Bounding H² instead of H: an Ising–XXZ model on an open chain of three sites

Each site has a spin ½ with Pauli matrices X, Y, Z, and a string is a product of these. Enclose the lowest eigenvalue E₀ of
  (a) H = 2Z₁Z₂ + 2Z₂Z₃ + X₁X₂ + Y₁Y₂
  (b) H = 3Z₁Z₂ + 3Z₂Z₃ + X₁X₂ + Y₁Y₂
  (c) H = 3Z₁Z₂ + 2Z₂Z₃ + 2X₂X₃ + 2Y₂Y₃
  (d) H = Z₁Z₂ + Z₂Z₃ + 2X₁X₂ + 2Y₁Y₂

Bounds, including intermediate ones, are rounded outwards (lower ones down, upper ones up). Percentages come from the rounded numbers as printed.

(a) A sum Σ aP of mutually anticommuting strings squares to Σ a², so it is at least −√(Σ a²). Splitting the terms into such groups,
  Y₁Y₂ + 2Z₂Z₃ ≥ −√(1 + 4) = −√5
  X₁X₂ + 2Z₁Z₂ ≥ −3 (term by term)
and E₀ ≥ −3 − √5 ≥ −5.2361.

In H², only commuting pairs leave cross terms:
  2(2Z₁Z₂)(2Z₂Z₃) = 8Z₁Z₃
  2(2Z₁Z₂)(X₁X₂) = −4Y₁Y₂
  2(2Z₁Z₂)(Y₁Y₂) = −4X₁X₂
  2(X₁X₂)(Y₁Y₂) = −2Z₁Z₂
So H² = 10 + 8Z₁Z₃ − 4Y₁Y₂ − 4X₁X₂ − 2Z₁Z₂.

Grouping again,
  −4Y₁Y₂ + 8Z₁Z₃ ≤ √(16 + 64) = 4√5
  −4X₁X₂ − 2Z₁Z₂ ≤ 6 (term by term)
Thus H² ≤ 16 + 4√5 and E₀ ≥ −4.9945.

Squaring once more helps. B = H² − 10 has B² = 100 − 32Z₂Z₃ − 32Z₁Z₂ − 16X₁X₂ − 16Y₁Y₂, where
  −16Y₁Y₂ − 32Z₂Z₃ ≤ √(256 + 1024) = 16√5
  −16X₁X₂ − 32Z₁Z₂ ≤ 48 (term by term)
so B ≤ 13.5565 and E₀ ≥ −4.8536.

For an upper bound, take these blocks side by side (unnormalized, with Z = 1 on ↑):
  2|↑↓⟩ − 5|↓↑⟩ on sites 1 and 2, with ⟨Z₂⟩ = 21/29, ⟨X₁X₂⟩ = ⟨Y₁Y₂⟩ = −20/29, ⟨Z₁Z₂⟩ = −1
  |↓⟩ on site 3, with ⟨Z₃⟩ = −1
A term's mean is the product of its parts' means in the blocks. This gives ⟨H⟩ = 2·(−1) + 2·(21/29)·(−1) − 20/29 − 20/29 = −140/29 ≤ −4.8275.

Hence −4.8536 ≤ E₀ ≤ −4.8275, a gap of 0.54% of the trial energy's depth below the spectrum's mean (at 0). Numerically (uncertified) E₀ ≈ −4.8284, so the lower bound has 97% of the slack.

(b) Grouping the terms,
  Y₁Y₂ + 3Z₂Z₃ ≥ −√(1 + 9) = −√10
  X₁X₂ + 3Z₁Z₂ ≥ −4 (term by term)
and E₀ ≥ −4 − √10 ≥ −7.1623.

The cross terms are
  2(3Z₁Z₂)(3Z₂Z₃) = 18Z₁Z₃
  2(3Z₁Z₂)(X₁X₂) = −6Y₁Y₂
  2(3Z₁Z₂)(Y₁Y₂) = −6X₁X₂
  2(X₁X₂)(Y₁Y₂) = −2Z₁Z₂
So H² = 20 + 18Z₁Z₃ − 6Y₁Y₂ − 6X₁X₂ − 2Z₁Z₂.

Grouping again,
  −6Y₁Y₂ + 18Z₁Z₃ ≤ √(36 + 324) = 6√10
  −6X₁X₂ − 2Z₁Z₂ ≤ 8 (term by term)
Thus H² ≤ 28 + 6√10 and E₀ ≥ −6.8538.

Squaring once more helps. B = H² − 20 has B² = 400 − 72Z₂Z₃ − 72Z₁Z₂ − 24X₁X₂ − 24Y₁Y₂, where
  −24Y₁Y₂ − 72Z₂Z₃ ≤ √(576 + 5184) = 24√10
  −24X₁X₂ − 72Z₁Z₂ ≤ 96 (term by term)
so B ≤ 23.9144 and E₀ ≥ −6.6268.

For an upper bound, take these blocks side by side:
  |↑↓⟩ − 3|↓↑⟩ on sites 1 and 2, with ⟨Z₂⟩ = 4/5, ⟨X₁X₂⟩ = ⟨Y₁Y₂⟩ = −3/5, ⟨Z₁Z₂⟩ = −1
  |↓⟩ on site 3, with ⟨Z₃⟩ = −1
This gives ⟨H⟩ = 3·(−1) + 3·(4/5)·(−1) − 3/5 − 3/5 = −33/5 = −6.6.

Hence −6.6268 ≤ E₀ ≤ −6.6, a gap of 0.41% of the trial energy's depth below the spectrum's mean (at 0). Numerically E₀ ≈ −6.6056, so the lower bound has 79% of the slack.

(c) Grouping the terms,
  3Z₁Z₂ + 2X₂X₃ ≥ −√(9 + 4) = −√13
  2Z₂Z₃ + 2Y₂Y₃ ≥ −4 (term by term)
and E₀ ≥ −4 − √13 ≥ −7.6056.

The cross terms are
  2(3Z₁Z₂)(2Z₂Z₃) = 12Z₁Z₃
  2(2Z₂Z₃)(2X₂X₃) = −8Y₂Y₃
  2(2Z₂Z₃)(2Y₂Y₃) = −8X₂X₃
  2(2X₂X₃)(2Y₂Y₃) = −8Z₂Z₃
So H² = 21 + 12Z₁Z₃ − 8Y₂Y₃ − 8X₂X₃ − 8Z₂Z₃.

Grouping again,
  12Z₁Z₃ − 8Y₂Y₃ ≤ √(144 + 64) = 4√13
  −8X₂X₃ − 8Z₂Z₃ ≤ 16 (term by term)
Thus H² ≤ 37 + 4√13 and E₀ ≥ −7.171.

Squaring once more helps. B = H² − 21 has B² = 336 − 192Z₁Z₂ − 128Z₂Z₃ − 128X₂X₃ − 128Y₂Y₃, where
  −192Z₁Z₂ − 128X₂X₃ ≤ √(36864 + 16384) = 64√13
  −128Z₂Z₃ − 128Y₂Y₃ ≤ 256 (term by term)
so B ≤ 28.6838 and E₀ ≥ −7.0487.

For an upper bound, take the state:
  2|↓↑↓⟩ − |↓↓↑⟩ on sites 1, 2 and 3, with ⟨Z₁Z₂⟩ = −3/5, ⟨X₂X₃⟩ = ⟨Y₂Y₃⟩ = −4/5, ⟨Z₂Z₃⟩ = −1
This gives ⟨H⟩ = 3·(−3/5) + 2·(−1) + 2·(−4/5) + 2·(−4/5) = −7.

Hence −7.0487 ≤ E₀ ≤ −7, a gap of 0.70% of the trial energy's depth below the spectrum's mean (at 0). Numerically E₀ ≈ −7.0000, so the lower bound has all of the slack.

(d) Grouping the terms,
  2Y₁Y₂ + Z₂Z₃ ≥ −√(4 + 1) = −√5
  2X₁X₂ + Z₁Z₂ ≥ −3 (term by term)
and E₀ ≥ −3 − √5 ≥ −5.2361.

The cross terms are
  2(Z₁Z₂)(Z₂Z₃) = 2Z₁Z₃
  2(Z₁Z₂)(2X₁X₂) = −4Y₁Y₂
  2(Z₁Z₂)(2Y₁Y₂) = −4X₁X₂
  2(2X₁X₂)(2Y₁Y₂) = −8Z₁Z₂
So H² = 10 + 2Z₁Z₃ − 4Y₁Y₂ − 4X₁X₂ − 8Z₁Z₂.

Grouping again,
  −4Y₁Y₂ + 2Z₁Z₃ ≤ √(16 + 4) = 2√5
  −4X₁X₂ − 8Z₁Z₂ ≤ 12 (term by term)
Thus H² ≤ 22 + 2√5 and E₀ ≥ −5.1452.

Squaring once more helps. B = H² − 10 has B² = 100 − 32Z₂Z₃ − 32Z₁Z₂ − 64X₁X₂ − 64Y₁Y₂, where
  −64Y₁Y₂ − 32Z₂Z₃ ≤ √(4096 + 1024) = 32√5
  −64X₁X₂ − 32Z₁Z₂ ≤ 96 (term by term)
so B ≤ 16.3571 and E₀ ≥ −5.1340.

For an upper bound, take these blocks side by side:
  3|↑↓⟩ − 4|↓↑⟩ on sites 1 and 2, with ⟨Z₂⟩ = 7/25, ⟨X₁X₂⟩ = ⟨Y₁Y₂⟩ = −24/25, ⟨Z₁Z₂⟩ = −1
  |↓⟩ on site 3, with ⟨Z₃⟩ = −1
This gives ⟨H⟩ = −1 + (7/25)·(−1) + 2·(−24/25) + 2·(−24/25) = −5.12.

Hence −5.1340 ≤ E₀ ≤ −5.12, a gap of 0.27% of the trial energy's depth below the spectrum's mean (at 0). Numerically E₀ ≈ −5.1231, so the lower bound has 78% of the slack.